Extinction rate of an epidemic with temporary immunity

Each site of an infinite chain is empty (0) or holds a particle (infected, I, or recovered and immune, R). Strings of adjacent sites change as follows:
I → R at rate 1
R → 0 at rate 1
I0 → II and 0I → II at rate 0.75 each
I → 0 at rate 0.25
I0 → 0I and 0I → I0 at rate 0.5 each
Bound the gap α above the empty state: the supremum of the rates at which the mean particle number decays exponentially from every finite start.

Bounds are rounded outwards (lower ones down, upper ones up). The percentage width comes from the printed bounds.

Let [w] count the occurrences of a pattern w, with * for any site, and let a prime denote the expected rate of change. Empty sites can be eliminated, as in [I0] = [I] − [II] − [IR]. Then
[I]′ = 0.25[I] − 1.5[II] − 0.75[IR] − 0.75[RI]
[R]′ = [I] − [R]
[II]′ = 1.5[I] − 5[II] − 0.75[IR] − 0.75[RI] + 2.5[I*I] − 1.5[III] + 0.5[IIR] − 2.5[IRI] + 0.5[RII]
[IR]′ = [II] − 2.75[IR] + 1.25[I*R] − 0.75[IIR] − 1.25[IRR] + 0.5[RIR]
[RI]′ = [II] − 2.75[RI] + 1.25[R*I] − 0.75[RII] + 0.5[RIR] − 1.25[RRI]

Lower bounds. These equations need not close. It is enough to find a combination F, at least a multiple of the particle number, with F′ ≤ −γF in every finite configuration; then α ≥ γ.
- F = 100[I] + [R] has F′ = 26[I] − [R] − 150[II] − 75[IR] − 75[RI]. On the configurations I, R, II, IR, RI, RR, −F′/F is −0.26, 1.00, 0.49, 0.50, 0.50, 1.00. In general −F′ + 0.26F = 1.26[R] + 150[II] + 75[IR] + 75[RI] ≥ 0, which does not show decay.
- F = 100[I] + [R] − 40[II] − 19[IR] − 19[RI] = 60[I] + [R] + 19[0I] + 21[I0] + 2[IR] has F′ = −34[I] − [R] + 12[II] + 7.25[IR] + 7.25[RI] − 100[I*I] − 23.75[I*R] + 60[III] − 5.75[IIR] + 100[IRI] + 23.75[IRR] − 23.75[R*I] − 5.75[RII] − 19[RIR] + 23.75[RRI]. On the configurations I, R, II, IR, RI, RR, −F′/F is 0.34, 1.00, 0.35, 0.34, 0.34, 1.00. In general −F′ − 0.33F = 0.67[R] + 3.2[II] + 0.02[IR] + 0.02[RI] + [0I0] + 100[I0I] + 23.75[I0R] + 39[III] + 28.5[IIR] + 23.75[R0I] + 28.5[RII] + 18[RIR] ≥ 0, so α ≥ 0.33.

Upper bounds. Ending the process once its particles span more than 2 sites only speeds the decay. The shapes I, R, II, IR, RI, RR then have the generator G = [[−2.75,1,1.5,0,0,0], [0,−1,0,0,0,0], [0.5,0,−5,1,1,0], [1,0.25,0,−3.5,0,1], [1,0.25,0,0,−3.5,1], [0,2,0,0,0,−2]]. The vector f = (12, 9, 8, 13, 13, 18) has −Gf = (12, 9, 8, 13.25, 13.25, 18) ≤ 1.02f, so α ≤ 1.02. Widths 1, 2, 3, 5, 7 with f optimized give 1.00, 1.00, 1.00, 0.834, 0.675 (the last in 2 s).

An F with F′ ≥ −γF likewise gives α ≤ γ. Linear programs over the patterns up to each length, verified in integers, give:
length | α ≥ | α ≤ | seconds
1 | fails (≈ −0.25) | 1.00 | 0.2
2 | 0.353 | 0.989 | 0.2
3 | 0.518 | 0.805 | 0.3
4 | 0.553 | 0.709 | 0.7
5 | 0.562 | 0.655 | 7

So 0.562 ≤ α ≤ 0.655, a width of 14% of the upper bound. Of the lengths tried, 2 is the first to prove exponential extinction.